Quenched free energy of a disordered gas of trimers on a chain

Rods cover three consecutive sites of an infinite chain without overlapping. A step adds a site, with weight u if a rod starts there or v if it is empty. Steps are independently of type A with (u, v) = (1, 3) or B with (u, v) = (3, 1), equally likely. Bound γ = lim ⟨ln Z⟩/N = −βf per step.

Bounds are rounded outwards (lower ones down, upper ones up), and the gaps between them come from the printed numbers.

The state is how many further sites are already covered, 0, 1 or 2. From the old state (row) to the new (column), the transfer matrices are A = [3 0 1; 1 0 0; 0 1 0] and B = [1 0 3; 1 0 0; 0 1 0].

By Jensen, averaging Z itself bounds γ from above: (1/2)A + (1/2)B = [2 0 2; 1 0 0; 0 1 0] has the characteristic polynomial λ³ − 2λ² − 2 and top eigenvalue 2.3593, so γ ≤ 0.8584. Multiplying each type's matrix by some c > 0 only adds ⟨ln c⟩ to γ, but can improve this annealed bound (Morita). Annealing shifts the types' frequencies to 0.633 and 0.367, and c = (3, 5) counters that. It gives [7 0 9; 4 0 0; 0 4 0], with eigenvalue 8.8419, and subtracting (1/2) ln 3 + (1/2) ln 5 leaves γ ≤ 0.8255. Such weights on runs of 2, 3 and 4 steps give 0.82447, 0.82421 and 0.824022. From below, ln Z is convex in the entries' logarithms, so each entry may be replaced by its geometric mean: [1.732 0 1.732; 1 0 0; 0 1 0] has eigenvalue 2.1181, and γ ≥ 0.7505.

End the product of matrices with the column e = (4, 2, 1), which doesn't change γ. A step M after the k steps W multiplies Z by a weighted mean of the ratios of WMe's components to We's, whatever came earlier. So the mean logarithms of the least and greatest ratio bound γ.
k = 0: Ae = (13, 4, 2): 2 to 13/4; Be = (7, 4, 2): 7/4 to 2. So (1/2) ln 2 + (1/2) ln(7/4) ≤ γ ≤ (1/2) ln(13/4) + (1/2) ln 2, or 0.626 ≤ γ ≤ 0.936.
k = 1: AAe = (41, 13, 4): 2 to 13/4; ABe = (23, 7, 4): 7/4 to 2; BAe = (19, 13, 4): 2 to 13/4; BBe = (13, 7, 4): 7/4 to 2. So (1/2) ln 2 + (1/2) ln(7/4) ≤ γ ≤ (1/2) ln(13/4) + (1/2) ln 2, or 0.626 ≤ γ ≤ 0.936.
k = 2: AAAe = (127, 41, 13): 127/41 to 13/4; AABe = (73, 23, 7): 7/4 to 73/41; ABAe = (61, 19, 13): 61/23 to 13/4; ABBe = (43, 13, 7): 7/4 to 43/23; BAAe = (53, 41, 13): 53/19 to 13/4; BABe = (35, 23, 7): 7/4 to 35/19; BBAe = (31, 19, 13): 31/13 to 13/4; BBBe = (25, 13, 7): 7/4 to 25/13. So 0.779 ≤ γ ≤ 0.898.
k = 3: AAAAe = (394, 127, 41): 127/41 to 41/13; AAABe = (226, 73, 23): 23/13 to 73/41; AABAe = (196, 61, 19): 61/23 to 19/7; AABBe = (136, 43, 13): 13/7 to 43/23; ABAAe = (172, 53, 41): 53/19 to 41/13; ABABe = (112, 35, 23): 23/13 to 35/19; ABBAe = (106, 31, 19): 31/13 to 19/7; ABBBe = (82, 25, 13): 13/7 to 25/13; BAAAe = (166, 127, 41): 127/41 to 41/13; BAABe = (94, 73, 23): 23/13 to 73/41; BABAe = (100, 61, 19): 61/23 to 20/7; BABBe = (64, 43, 13): 64/35 to 43/23; BBAAe = (92, 53, 41): 53/19 to 41/13; BBABe = (56, 35, 23): 23/13 to 35/19; BBBAe = (70, 31, 19): 31/13 to 14/5; BBBBe = (46, 25, 13): 46/25 to 25/13. So 0.795 ≤ γ ≤ 0.851.

Gaps are relative to the plain annealed bound's excess over the last row's midpoint, 0.0344.
k | sequences | γ ≥ | γ ≤ | gap | time
3 | 16 | 0.795 | 0.851 | 163% | <0.01 s
4 | 32 | 0.800 | 0.836 | 105% | <0.01 s
5 | 64 | 0.818 | 0.831 | 38% | <0.01 s
6 | 128 | 0.8206 | 0.8291 | 25% | <0.01 s
7 | 256 | 0.8218 | 0.8254 | 10% | <0.01 s
8 | 512 | 0.8229 | 0.8249 | 5.8% | <0.01 s
10 | 2,048 | 0.82377 | 0.82421 | 1.3% | 0.02 s
12 | 8,192 | 0.82394 | 0.82406 | 0.35% | 0.05 s
14 | 32,768 | 0.823973 | 0.824003 | 0.087% | 0.2 s
16 | 131,072 | 0.8239874 | 0.8239949 | 0.022% | 0.8 s
18 | 524,288 | 0.8239893 | 0.8239912 | 0.0055% | 3 s

The periodic chain AB = [3 1 9; 1 0 3; 1 0 0] grows at 0.8130 per step, below γ. Long pure stretches, with eigenvalues 3.1038 and 1.8637, give 0.8776, above γ.